Ising model on the garnet lattice, with J₁, J₂, J₃ and Y

The infinite garnet lattice has sites (0,2,−3), (−1,0,−2), (3,0,−2), (0,−2,−1), (2,−3,0), (−2,−1,0), (2,1,0), (−2,3,0), (0,2,1), (−3,0,2), (1,0,2), (0,−2,3), repeated with periods (4,4,4), (4,−4,4) and (−4,4,4), with metric R² = x² + y² + z². Each site has a spin σ = ±1, and H = Σ J σᵢσⱼ + Σ Y σᵢσⱼσₖσₗ, counting each pair once, with couplings labelled by symmetry class. Y acts on every image of the tetrahedron (−2,−1,0), (2,1,0), (0,2,1), (1,0,2) (4 per site).

class | R² | example | pairs per site
1 | 6 | (2,1,0) to (0,2,1) | 2
2 | 14 | (−2,−1,0) to (0,2,1) | 4
3 | 16 | (2,−3,0) to (2,1,0) | 1

Bound the ground-state energy per site, E₀, for (J₁, J₂, J₃, Y) = (6, −3, −5, 2), (3, 1, 1, −1) and (8, 2, 3, −1).

With spatial averages C = ⟨σᵢσⱼ⟩ and U = ⟨σᵢσⱼσₖσₗ⟩, the energy per site is E = 2J₁C₁ + 4J₂C₂ + J₃C₃ + 4YU. An inequality that holds in every state of a small cluster can be averaged over all the cluster's symmetry images. That makes it a linear constraint on these moments in any configuration, periodic or not. Below, a, b, c, … are the values on a cluster's sites, in order, and brackets give the classes of their pairs. Each step adds a constraint that the last optimum violates, and minimizes E again. The steps were picked from a wider search, with the final certificate known.

For (6, −3, −5, 2), E = 12C₁ − 12C₂ − 5C₃ + 8U. Term by term, E ≥ −37 at the moments (C₁, C₂, C₃, U) = (−1, 1, 1, −1).
On the triangle a (−2,−1,0), b (0,2,1), c (1,0,2) [bc in class 1; ab, ac in 2], ⟨(b+c−a)²⟩ = 3 + 2C₁ − 4C₂ ≥ 1, as the sum is odd, so L₁ = 1 + C₁ − 2C₂ ≥ 0. It was −2 at the last optimum; now linear programming gives E ≥ −25 at (−1, 0, 1, −1).
On the triangle a (2,−3,0), b (2,1,0), c (1,0,2) [bc in 1; ac in 2; ab in 3], (b+c−a)² ≥ 1 gives L₂ = 1 + C₁ − C₂ − C₃ ≥ 0. It was −1; now E ≥ −20 at (−1, 0, 0, −1).
On (2,1,0), (0,2,1), (1,0,2) [all pairs in class 1], (a+b+c)² ≥ 1 gives L₃ = 1 + 3C₁ ≥ 0. It was −2; now E ≥ −53/3 at (−1/3, 1/3, 1/3, −1).
On a (−1,0,−2), b (−2,−1,0), c (2,1,0), d (0,2,1), e (1,0,2), add these lines, whose means follow the arrows:
  ab → C₁
  acde + bcde → 2U
Over 2⁵ states the least sum is −1, so L₄ = 1 + C₁ + 2U ≥ 0. It was −4/3; now E ≥ −13 at (1, 1, 1, −1).
On the sites of L₄, add:
  ab − ce → 0, in class 1
  −(ac + ad + bd + be) → −4C₂
  acde + bcde → 2U
Over 2⁵ states the least sum is −2, so L₅ = 1 − 2C₂ + U ≥ 0. It was −2; now E ≥ −37/3 at (−1/3, 1/3, 1/3, −1/3).
On a (−1,0,−2), b (−2,−1,0), c (2,1,0), d (−2,3,0), e (0,2,1), f (−3,0,2), g (1,0,2), add:
  2(ab + bf + de) → 6C₁
  −(ac + ae + be + bg) − 2(ad + df + ef) → −10C₂
  −2(bd + fg) → −4C₃
  ag − bc → 0, in a further class 4, with R² = 20
  aceg + bceg → 2U
Over 2⁷ states the least sum is −6, so L₆ = 3 + 3C₁ − 5C₂ − 2C₃ + U ≥ 0. It was −2/3; now E ≥ −97/9 at (−1/3, 1/9, 5/9, −1/3).
The certificate is E + 97/9 = (1/3)L₂ + (11/18)L₃ + (17/6)L₄ + (7/3)L₆, in which no term is negative. From above, a search of periodic cells suggests σ = +1 only where z ≡ 0 mod 3 (36-site cell). Per cell 48 of 72, 64 of 144 and 8 of 36 pairs are antiparallel, which matches the optimum, so E₀ = −97/9.
Relative to the ordering energy (a uniformly random configuration’s energy minus this one’s), 97/9, the gap went 243%, 132%, 86%, 64%, 21%, 14%, 0, and dropping one constraint reopens it to 0.82% (L₂), 11% (L₃), 35% (L₄) or 14% (L₆). For general couplings the multipliers are (8J₂ − 5J₃)/3 on L₂, (12J₁ + 4J₂ + 5J₃ − 12Y)/18 on L₃, (4J₂ − J₃ + 12Y)/6 on L₄ and (J₃ − 4J₂)/3 on L₆. Varying Y alone, the proof holds for 7/12 ≤ Y ≤ 35/12.

For (3, 1, 1, −1), E = 6C₁ + 4C₂ + C₃ − 4U. With L₁ to L₆, E ≥ −11 at (−1/3, −1, −1, 1).
On the sites of L₁, (a+b+c)² ≥ 1 gives L₇ = 1 + C₁ + 2C₂ ≥ 0. It was −4/3; now E ≥ −25/3 at (−1/3, −1/3, −1, 1).
On the sites of L₂, (a+b+c)² ≥ 1 gives L₈ = 1 + C₁ + C₂ + C₃ ≥ 0. It was −2/3; now E ≥ −23/3 at (−1/3, −1/3, −1/3, 1).
On the sites of L₄, add:
  ab → C₁
  −(acde + bcde) → −2U
Over 2⁵ states the least sum is −1, so L₉ = 1 + C₁ − 2U ≥ 0. It was −4/3; now E ≥ −5 at (−1/3, −1/3, −1/3, 1/3).
On the sites of L₆, add:
  2eg + bf + ce + cg + de → 6C₁
  ac + ad + ae + be + bg + df + ef → 7C₂
  bd + fg → 2C₃
  aceg → U
Over 2⁷ states the least sum is −4, so L₁₀ = 4 + 6C₁ + 7C₂ + 2C₃ + U ≥ 0. It was −2/3; now E ≥ −14/3 at (−1/3, −1/3, 0, 1/3).
On a (−1,0,−2), b (−4,2,−1), c (−2,−1,0), d (2,1,0), e (−2,3,0), f (0,2,1), g (−3,0,2), k (1,0,2), add:
  8(cg + ef) + 4be + 2(ac + dk + fk) − 2df → 24C₁
  8(eg + fg) + 7cf + 4(bc + bg) + 3ck + ad + af → 36C₂
  8ce + 4gk → 12C₃
  ak − cd → 0, in class 4
  4bf − 4de → 0, in a further class 4′, with R² = 20
  −adfk − 3cdfk → −4U
Over 2⁸ states the least sum is −20, so L₁₁ = 5 + 6C₁ + 9C₂ + 3C₃ − U ≥ 0. It was −1/3; now E ≥ −41/9 at (−1/3, −1/3, 1/9, 1/3).
The certificate is E + 41/9 = (5/9)L₃ + (1/2)L₇ + (11/6)L₉ + (1/3)L₁₁. Take σ = −1 only at (2,−1,−4), (−2,1,−4), (2,3,−4), (0,2,−3), (0,−2,−1), (4,2,−1), (−2,−1,0), (2,5,0), (4,−2,1), (0,2,1), (4,2,3), (2,−1,4), (−2,1,4), (2,3,4), (−2,5,4), (−1,0,6), (1,4,6), (2,1,8), with periods (8,0,0), (0,8,0), (4,4,12) (36-site cell). Per cell 48 of 72, 96 of 144 and 16 of 36 pairs are antiparallel, which matches the optimum, so E₀ = −41/9.
Relative to the ordering energy, 41/9, the gap went 141%, 83%, 68%, 9.8%, 2.4%, 0, and dropping one constraint reopens it to 6.1% (L₃), 5.6% (L₇), 54% (L₉) or 2.4% (L₁₁). The simpler choice of σ = −1 only where z ≡ 2, 3 mod 4 (12-site cell) has moments (−1/3, −1/3, 1, 1/3), so the certificate's nonzero term is L₁₁ = 8/3, and it lies (1/3)·(8/3) = 8/9 above the lower bound.

For (8, 2, 3, −1), E = 16C₁ + 8C₂ + 3C₃ − 4U. With L₁ to L₁₁, E ≥ −83/9 at (−1/3, −1/9, −5/9, 1/3).
The certificate is E + 83/9 = (107/36)L₃ + (1/2)L₈ + (19/12)L₉ + (5/6)L₁₁. Take σ = −1 only at (0,−2,−5), (−2,1,−4), (2,3,−4), (0,2,−3), (3,0,−2), (0,−2,−1), (−2,−1,0), (2,5,0), (0,2,1), (5,0,2), (3,4,2), (4,2,3), (2,−1,4), (−2,5,4), (0,2,5), (−1,0,6), (1,4,6), (1,0,10), with periods (8,0,0), (0,8,0), (4,4,12) (36-site cell). Per cell 48 of 72, 80 of 144 and 28 of 36 pairs are antiparallel, which matches the optimum, so E₀ = −83/9.
Relative to the ordering energy, 83/9, dropping one constraint reopens the gap to 35% (L₃), 1.6% (L₈), 23% (L₉) or 4.8% (L₁₁). As U = 1/3 + (1/6)L₃ − (1/2)L₉, any configuration within ε of E₀ has 1/3 − (6/19)ε ≤ U ≤ 1/3 + (6/107)ε.

The searches whose results were kept took 2 s.